Ising model on the cubic lattice of linked octahedra: how to share the energy among clusters

The infinite cubic lattice of linked octahedra consists of the integer points (x, y, z) with exactly two coordinates divisible by 3, with metric R² = x² + y² + z². Each site has a spin σ = ±1, and H = Σ J σᵢσⱼ − Σ h σᵢ, counting each pair once, with couplings labelled by symmetry class.

class | R² | example | pairs per site
1 | 1 | (1,0,0) to (2,0,0) | 1/2
2 | 2 | (1,0,0) to (0,1,0) | 2
3 | 4 | (−1,0,0) to (1,0,0) | 1/2

Bound the ground-state energy per site, E₀, for (J₁, J₂, J₃, h) = (4, 3, 1, 5), (5, 1, 1, 3) and (−12, 2, 3, 6).

With spatial averages M = ⟨σ⟩ and C = ⟨σᵢσⱼ⟩, the energy per site is E = (1/2)J₁C₁ + 2J₂C₂ + (1/2)J₃C₃ − hM. If a cluster's energy ε averages to E over its symmetry images, then E₀ ≥ min ε. Equal shares divide each coefficient by the number of such terms in the cluster. Optimized shares, from a linear program, move weight between terms that are congruent under the lattice's symmetries. Consistent marginals also allow differences of congruent products that are not in H, which average to zero too. Every bound is checked exactly on all states. The clusters need not be nested, and a site's letter also stands for its value.

sites | cluster | terms in M, C₁, C₂, C₃ | states up to symmetry
4 | a (0,−1,0), b (1,0,0), c (2,0,0), d (0,1,0) | 4, 1, 2, 1 | 12
5 | a (0,−1,0), b (1,0,0), c (2,0,0), d (0,1,0), e (0,0,1) | 5, 1, 5, 1 | 24
10 | a (0,0,−1), b (3,0,−1), c (0,−1,0), d (3,−1,0), e (1,0,0), f (2,0,0), g (0,1,0), k (3,1,0), l (0,0,1), m (3,0,1) | 10, 1, 16, 4 | 123
12 | a (0,0,−1), b (3,0,−1), c (0,−1,0), d (3,−1,0), e (−1,0,0), f (1,0,0), g (2,0,0), k (4,0,0), l (0,1,0), m (3,1,0), o (0,0,1), p (3,0,1) | 12, 1, 24, 6 | 466

The 5-site cluster can be checked by hand. The table below lists its states up to symmetry, with their sums of the terms in M, C₁, C₂, C₃, and their energies.
For (4, 3, 1, 5), equal shares for (M, C₁, C₂, C₃) are (−1, 2, 6/5, 1/2), which gives ε₁ ≥ −61/10. Adding (1/2)e + (1/2)(a + d) − (1/2)c − b − (7/60)(ae + de) + (7/15)be − (7/60)(ab + bd), which averages to 0, gives ε₁′ ≥ −25/6.
For (5, 1, 1, 3), equal shares are (−3/5, 5/2, 2/5, 1/2), which gives ε₂ ≥ −21/5. Adding (4/15)e + (4/15)(a + d) − (7/30)c − (17/30)b + (1/30)(ae + de) − (1/15)be, which averages to 0, gives ε₂′ ≥ −10/3.
For (−12, 2, 3, 6), equal shares are (−6/5, −6, 4/5, 3/2), which gives ε₃ ≥ −103/10. Adding (1/20)e − (19/40)(a + d) + (9/10)b − (7/40)(ae + de) + (7/20)be, which averages to 0, gives ε₃′ ≥ −9.

abcde | sums of its terms | 10ε₁ | 6ε₁′ | 10ε₂ | 15ε₂′ | 10ε₃ | 10ε₃′
+++++ | 5, 1, 5, 1 | 35 | 21 | 20 | 30 | −65 | −65
++++− | 3, 1, −1, 1 | −17 | −19 | 8 | 4 | −89 | −90
+++−+ | 3, 1, 1, −1 | −3 | −5 | 6 | 0 | −103 | −90
+++−− | 1, 1, −1, −1 | −7 | −19 | 10 | 0 | −95 | −90
++−++ | 3, −1, 5, 1 | 15 | 15 | −18 | −20 | 79 | 79
++−+− | 1, −1, −1, 1 | −37 | −25 | −30 | −46 | 55 | 54
++−−+ | 1, −1, 1, −1 | −23 | −11 | −32 | −50 | 41 | 54
++−−− | −1, −1, −1, −1 | −27 | −25 | −28 | −50 | 49 | 54
+−+++ | 3, −1, −1, 1 | −57 | −25 | −42 | −44 | 31 | 6
+−++− | 1, −1, −3, 1 | −61 | −25 | −38 | −50 | 39 | 27
+−+−+ | 1, −1, −1, −1 | −47 | −25 | −40 | −50 | 25 | 13
+−+−− | −1, −1, 1, −1 | −3 | 1 | −20 | −30 | 65 | 59
+−−++ | 1, 1, −1, 1 | 3 | 17 | 20 | 56 | −65 | −90
+−−+− | −1, 1, −3, 1 | −1 | 17 | 24 | 50 | −57 | −69
+−−−+ | −1, 1, −1, −1 | 13 | 17 | 22 | 50 | −71 | −83
+−−−− | −3, 1, 1, −1 | 57 | 43 | 42 | 70 | −31 | −37
−++−+ | 1, 1, −3, 1 | −21 | −19 | 12 | 0 | −81 | −55
−++−− | −1, 1, −1, 1 | 23 | −7 | 32 | 26 | −41 | −30
−+−−+ | −1, −1, −3, 1 | −41 | −25 | −26 | −50 | 63 | 89
−+−−− | −3, −1, −1, 1 | 3 | −13 | −6 | −24 | 103 | 114
−−+−+ | −1, −1, −1, 1 | −17 | −13 | −18 | −26 | 79 | 80
−−+−− | −3, −1, 5, 1 | 75 | 39 | 18 | 20 | 151 | 151
−−−−+ | −3, 1, −1, 1 | 43 | 29 | 44 | 74 | −17 | −16
−−−−− | −5, 1, 5, 1 | 135 | 81 | 80 | 120 | 55 | 55

For (4, 3, 1, 5), take σ = −1 only at (0,0,−1), (1,0,0), (0,2,0), (0,0,1), (1,0,3), (0,1,3), with periods (3,3,0), (3,0,3), (0,3,3) (12-site cell). Its moments (M, C₁, C₂, C₃) are (0, −1, −1/3, 1/3), so E₀ ≤ −23/6. The table gives a lowest state of each cluster under equal shares, and its lower bounds. Gaps, in brackets, are relative to the ordering energy (a uniformly random configuration’s energy minus this one’s), 23/6. An entry “same” repeats the bound to its left.

sites | lowest state | equal | optimized | marginals
4 | +−++ | −10 (161%) | −15/2 (96%) | same
5 | +−++− | −61/10 (59%) | −25/6 (8.7%) | same
10 | +++−−++−++ | −5 (30%) | −71/18 (2.9%) | −23/6
12 | +++−−−+++−++ | −31/6 (35%) | −23/6 | same

So E₀ = −23/6. On 4 sites equal shares pick +−++, which, averaged over the cluster's symmetries, gives ⟨b⟩ = −1 but ⟨a⟩ = 1, although these are congruent. On 10 sites optimized shares still allow +++−−++−−+ (5/9), +++−−++−−− (1/3) and ++−−++−−+− (1/9), which give ⟨ael⟩ = 1/3 but ⟨acg⟩ = −1/9.

For (5, 1, 1, 3), take σ = −1 only where x − y + z ≡ 1 mod 3 (6-site cell). Its moments are (0, −1, 0, −1), so E₀ ≤ −3. Gaps, in brackets, are relative to the ordering energy, 3. Consistent marginals gain nothing over optimized shares on these clusters.

sites | lowest state | equal | optimized
4 | +−++ | −11/2 (83%) | −4 (33%)
5 | +−+++ | −21/5 (40%) | −10/3 (11%)
10 | +++++−++−+ | −19/5 (27%) | −3
12 | ++++++−+++−+ | −11/3 (22%) | −3

So E₀ = −3.

For (−12, 2, 3, 6), take σ = −1 only where x − y + 3z ≡ 1, 2 mod 6 (12-site cell). Its moments are (1/3, 1, 0, −1/3), so E₀ ≤ −17/2. Gaps, in brackets, are relative to the ordering energy, 17/2. Consistent marginals gain nothing over optimized shares on these clusters.

sites | lowest state | equal | optimized
4 | +++− | −21/2 (24%) | −59/6 (16%)
5 | +++−+ | −103/10 (21%) | −9 (5.9%)
10 | ++++++−−−− | −87/10 (2.4%) | −17/2
12 | ++++++++−−−− | −17/2 | same

So E₀ = −17/2.

The linear programs for the two largest clusters took 0.06 s on 10 sites and 0.1 s on 12 sites.